Moment hierarchy for the spin-1/2 Heisenberg model on a six-coordinated tetragonal net, J = (1, 0.3, 0.8)

Spins 1/2 sit on an infinite six-coordinated tetragonal net. Its 3D cell has four sites (A1 to A4), and A4(0,0,−1) is A4 shifted by (0,0,−1) cells. Each cell's twelve bonds form three symmetry classes:
class 1, J₁ = 1: A1–A2, A1–A4, A2–A3, A3–A4(0,0,−1) (making chains)
class 2, J₂ = 0.3: A1–A2(1,0,0), A1–A4(0,1,0), A2–A3(0,1,0), A3–A4(−1,0,−1) (making chains)
class 3, J₃ = 0.8: A1–A3(0,2,0), A1–A3(0,2,1), A2–A4(−2,0,0), A2–A4(−2,0,−1) (making chains)
H = Σ J Sᵢ·Sⱼ counts each bond once, with ħ = 1. Bound the ground-state energy per site, e.

Bounds and proved ranges are rounded outwards (lower ends down, upper ends up), and a tiny safety margin can shift even round values. Gaps and percentages come from the printed numbers.

Let c₁, c₂, c₃ be the means of ⟨S·S⟩ over each class. Then e = c₁ + 0.3 c₂ + 0.8 c₃. Squares give a first bound. Their four-spin terms cancel by S×S = iS, and an unbonded pair is given its extreme S·S.
Let S be A1's spin, and L₁ the sum over A2, A4, L₂ the sum over A2(1,0,0), A4(0,1,0) and L₃ the sum over A3(0,2,0), A3(0,2,1). For U = −2.86 S − 0.5 L₁ − 0.13 L₂ − 0.38 L₃ + iS×(L₁ + 0.26 L₂ + 0.76 L₃) and V = 1.43 + S·(L₁ + 0.26 L₂ + 0.76 L₃),
  0 ≤ U†·U + V² = 8.1796 + 9.44 S·L₁ + 2.8392 S·L₂ + 7.5392 S·L₃ + L₁² + 0.52 L₁·L₂ + 1.52 L₁·L₃ + 0.0676 L₂² + 0.3952 L₂·L₃ + 0.5776 L₃².
On average S·L₁ = 2c₁, S·L₂ = 2c₂, S·L₃ = 2c₃, L₁² ≤ 2, L₁·L₂ ≤ 1, L₁·L₃ ≤ 1, L₂² ≤ 2, L₂·L₃ ≤ 1 and L₃² ≤ 2, so 18.88 c₁ + 5.6784 c₂ + 15.0784 c₃ ≥ −13.9052.
Multiplying by 0.05297 gives e ≥ −0.73656 + R, with the remainder R = −0.00008 c₁ − 0.00079 c₂ + 0.0013 c₃ (rounded away from zero). Since c₁ ≤ 1/4, c₂ ≤ 1/4 and c₃ ≥ −3/4, R ≥ −0.0012. So e ≥ −0.7378.

Any state bounds e from above. These repeat a unit along the given cell vectors, perhaps with commuting or disjoint gates on top, so that interval arithmetic can evaluate them on the infinite lattice.
optimized unit | repeated by | e ≤
16 unentangled spins | (2,−2,0) (1,1,0) (0,0,1) | −0.4543
16 spins with 48 commuting gates exp(−iθSᶻSᶻ), one a bond, in local axes | (2,−2,0) (1,1,0) (0,0,1) | −0.5816
one 16-site cluster | (2,−2,0) (1,1,0) (0,0,1) | −0.5295
one 16-site cluster joined by four 4-site gates | (2,−2,0) (1,1,0) (0,0,1) | −0.5708

The matrix ⟨P†Q⟩ over any list of operators is positive semidefinite in every state. A ground state averaged over symmetries keeps its energy, so entries can be equated under translations and 4 point operations, and many vanish or coincide by spin symmetries and time reversal. Optimizing over the remaining entries, or moments, is a semidefinite program, whose dual certificate is verified in interval arithmetic. The list is centred on A1, with 1 included, and reach is the sum of an operator's sites' distances from the centre, in bonds. For example, with A1, A2, A2(1,0,0) as sites 0 to 2, the matrix's real part, summed over components, includes
P \ Q | S₀ | S₁ | S₂ | iS₀×S₁ | iS₀×S₂
S₀ | 3/4 | c₁ | c₂ | −c₁ | −c₂
S₁ | c₁ | 3/4 | ⟨S₁·S₂⟩ | c₁ | 0
S₂ | c₂ | ⟨S₁·S₂⟩ | 3/4 | 0 | c₂
iS₀×S₁ | −c₁ | c₁ | 0 | 3/8 − (1/2)c₁ | (1/2)⟨S₁·S₂⟩
iS₀×S₂ | −c₂ | 0 | c₂ | (1/2)⟨S₁·S₂⟩ | 3/8 − (1/2)c₂

rung | operators added (how many) | moments | e ≥ | relative gap to −0.5816 | uncertified c₁, c₂, c₃ | seconds
1 | Sᵢ to reach 1 (7) | 18 | −1.5751 | 171% | −0.75, −0.75, −0.75 | <0.1
2 | Sᵢ to reach 2 (37) | 152 | −1.3771 | 137% | −0.73, −0.18, −0.74 | <0.1
3 | Sᵢ·Sⱼ on bonds to reach 1 (6) | 152 | −0.9252 | 59% | −0.50, −0.15, −0.48 | <0.1
4 | Sᵢ×Sⱼ on bonds to reach 1 (6) | 152 | −0.6875 | 18% | −0.39, −0.08, −0.34 | <0.1
5 | rank-2 SᵢSⱼ on bonds to reach 1 (6) | 152 | −0.6875 | 18% | −0.39, −0.08, −0.34 | <0.1
6 | products of spins two steps apart to reach 2 (135) | 1382 | −0.6619 | 14% | −0.38, −0.09, −0.32 | 1
7 | three-spin products to reach 2 (60) | 1382 | −0.6619 | 14% | −0.38, −0.09, −0.32 | 2
8 | Sᵢ·Sⱼ on bonds to reach 4 (46) | 2976 | −0.6618 | 14% | −0.38, −0.09, −0.32 | 9
Rank 2 is the symmetric traceless part of the tensor product, and pairs two steps apart get all three products. Three-spin products live on connected triples, as Sᵢ(Sⱼ·Sₖ) and Sᵢ·(Sⱼ×Sₖ). The levels of a three-arm star require 2c₁ + c₃ ≥ −1.25, but rungs 1, 2 and 3 have −2.25, −2.20 and −1.48. Rung 4 has −1.12.

Starting from rung 7's −0.6619, each group of operators is either dropped or extended by one shell:
operators | e ≥ if dropped | next reach (how many) | moments | e ≥ if extended
Sᵢ | −0.6619 | not run | – | –
Sᵢ·Sⱼ on bonds | −0.6619 | 3 (36) | 2633 | −0.6618
Sᵢ×Sⱼ on bonds | −0.6619 | not run | – | –
rank-2 SᵢSⱼ on bonds | −0.6619 | not run | – | –
products of spins two steps apart | −0.6871 | not run | – | –
three-spin products | −0.6619 | not run | – | –
Dropping products of spins two steps apart costs most, 0.0252 or 31% of that rung's gap. Adding Sᵢ·Sⱼ on bonds gained 0.4519 at first, but none of that is lost by dropping them now.

Rung 8 raises the −0.7378 worked out above to −0.6618, with a separate certificate that isn't printed. So −0.6618 ≤ e ≤ −0.5816, which is 0.1273 to 0.2075 below the unentangled state's −0.4543. Diagonalizing 16 sites with periods (2,1,−1) (1,−1,0) (0,1,1) gives an uncertified −0.5740, which the upper bound rules out for the infinite lattice. Minimizing and maximizing a mean under rung 7 and e ≤ −0.5816 bounds it too.
symmetry-averaged mean | rung 8, uncertified | best trial state | proved range
c₁ | −0.380 | −0.341 | −0.471 to −0.183
c₂ | −0.088 | −0.025 | −0.299 to 0.122
c₃ | −0.319 | −0.292 | −0.455 to −0.100
S·S on A1–A3(0,1,0) (2 steps) | 0.024 | not run | −0.210 to 0.183
S·S on A1–A2(0,1,0) (2 steps) | 0.017 | not run | −0.236 to 0.198
S·S on A1–A2(1,1,0) (3 steps) | −0.042 | not run | ≥ −0.329
S·S on A1–A2(1,0,1) (3 steps) | −0.071 | not run | not run

At other values of J₃, rung 7 and a state with commuting gates, its repeating unit and angles chosen afresh for each row, give these bounds, beside the rung's uncertified means:
J₃ | e ≥ | e ≤ | relative gap | c₁ | c₂ | c₃ | S·S on A1–A3(0,1,0)
0.2 | −0.5216 | −0.4394 | 19% | −0.46 | −0.13 | −0.12 | 0.08
0.4 | −0.5551 | −0.4787 | 16% | −0.44 | −0.11 | −0.21 | 0.05
0.6 | −0.6028 | −0.5264 | 15% | −0.41 | −0.10 | −0.27 | 0.03
1 | −0.7294 | −0.6426 | 14% | −0.35 | −0.08 | −0.36 | 0.02
1.2 | −0.8033 | −0.7081 | 13% | −0.32 | −0.08 | −0.38 | 0.01
1.6 | −0.9637 | −0.8484 | 14% | −0.28 | −0.07 | −0.42 | 0.01